Two-sided bounds for a Dirac particle in an algebraic well

In the continuum in three dimensions (ħ = c = 1, unit mass), the radial Dirac equations are G′ + κG/r = (1 + E − V)F and F′ − κF/r = (1 − E + V)G, with V = −2.5/(1 + 0.1r²)². Bound the lowest level above −1 for κ = −3 (3d5/2) and κ = 2 (3d3/2). Errors are relative to the binding energy 1 − E.

Bounds are rounded outwards (lower ones down, upper ones up). Errors come from the printed numbers.

Eliminating F shows that Q = ∫[(G′ + κG/r)²/(1 + E − V) + (1 − E + V)G²] dr vanishes on an eigenfunction. Its denominator is positive for E > −1, as V ≤ 0. Completing the square with any guess y(r) for −F/G gives Q ≥ ∫(1 + y²)(L − E)G² dr, where L = V + (1 − y² + y′ − 2κy/r)/(1 + y²). So E ≥ inf L. Since Q falls as E rises, any G with Q < 0 at a trial energy under 1 puts a level below it (Talman's minimax). Averages are taken in G². From a simple start, and with coefficients from convex optimization, each step adds the term that does best and can be rounded and proved in interval arithmetic, with near ties going to the shorter formula. A few of the others, picked by rank, are compared with it, using unrounded and uncertified optima. The tables give L at a few radii, the lower bound's error, and the time to round and prove it. Errors are measured from the middle of a validated node count's interval.

Take κ = −3 (3d5/2).
1. With y = 0.56, L = V + (0.6864 + 3.36/r)/1.3136 ≥ 0.517, tightest at r ≈ 1.8 and ∞.
2. Adding r e^(−0.2r) removes 86% of the error. That gain would be 99.9% as large with r/(25 + r²) and 6.8% with r/(0.1 + r). The constant drops out. With y = 0.4r e^(−0.2r), y′ + 6y/r = 0.08(35 − r)e^(−0.2r) and L ≥ 0.65, tightest at r ≈ 1.8.
3. Adding r/(2 + r) removes 44% of the error. That gain would be 35% as large with r e^(−2r) and under 1% with r e^(−5r). With y = 0.56r e^(−0.2r) − 0.42r/(2 + r), y′ + 6y/r = 0.112(35 − r)e^(−0.2r) − 0.84(7 + 3r)/(2 + r)² and L ≥ 0.66, tightest at r ≈ 1.9 and 5.3.
A node count gives 0.67248 < E < 0.67249.
step | L(0.9) | L(1.5) | L(2.2) | L(3.2) | L(5) | error | time
1 | 1.225 | 0.562 | 0.550 | 0.712 | 0.830 | 47% | 20 ms
2 | 0.784 | 0.662 | 0.658 | 0.685 | 0.666 | 6.9% | 60 ms
3 | 0.753 | 0.672 | 0.663 | 0.675 | 0.661 | 3.8% | 0.1 s
G = r³ e^(−1.5r) has ⟨V⟩ ≈ −1.145064 and ⟨1.5²/(1.6774 − V)⟩ ≈ 0.822423, whose sum is below −0.3226, so E ≤ 0.6774 (1.5%). G = r³ e^(−1.64√(r² + 0.64)) has ⟨V⟩ ≈ −1.170851 and ⟨(1.64r/√(0.64 + r²))²/(1.6741 − V)⟩ ≈ 0.844838, whose sum is below −0.3259, so E ≤ 0.6741 (0.49%). The Schrödinger equation gives about 0.8307, rest mass included, which these bounds exclude even without the node count.

Take κ = 2 (3d3/2).
1. With y = −1.28/r + 0.3, y′ − 4y/r = 6.4/r² − 1.2/r and L ≥ 0.404, tightest at r ≈ 0 and 1.8.
2. Adding r/(25 + r²) removes 96% of the error. That gain would be 99% as large with r e^(−0.2r). With y = −1.2/r − 0.08 + 5.45r/(25 + r²), y′ − 4y/r = 6/r² + 0.32/r − 27.25(15 + r²)/(25 + r²)² and L ≥ 0.5102, tightest at r ≈ 1.1 and 2.3.
3. Adding r/√(25 + r²) removes 91% of the error. That gain would be 94% as large with e^(−0.2r). With y = −1.232/r − 0.026 + 3.11r/(25 + r²) + 0.33807r/√(25 + r²), y′ − 4y/r = 6.16/r² + 0.104/r − 15.55(15 + r²)/(25 + r²)² − 0.33807(75 + 4r²)/(25 + r²)^(3/2) and L ≥ 0.51375, tightest at r ≈ 1.0 and 2.3.
A node count gives 0.514109 < E < 0.514110.
step | L(0.6) | L(1.2) | L(1.9) | L(2.8) | L(4) | error | time
1 | 0.747 | 0.519 | 0.407 | 0.545 | 0.729 | 23% | 80 ms
2 | 0.5298 | 0.5106 | 0.5115 | 0.5125 | 0.5387 | 0.80% | 0.2 s
3 | 0.51822 | 0.51389 | 0.51393 | 0.51404 | 0.51397 | 0.074% | 0.3 s
G = r³ e^(−1.6r) has ⟨V⟩ ≈ −1.226495 and ⟨(5/r − 1.6)²/(1.5222 − V)⟩ ≈ 0.748579, whose sum is below −0.4778, so E ≤ 0.5222 (1.7%). G = r³ e^(−1.8√(r² + 1)) has ⟨V⟩ ≈ −1.236785 and ⟨(5/r − 1.8r/√(1 + r²))²/(1.5154 − V)⟩ ≈ 0.752088, whose sum is below −0.4846, so E ≤ 0.5154 (0.27%).

Without the node counts, the best bounds above put E(2) − E(−3) between −0.161 and −0.144, which fixes the sign of this spin–orbit splitting.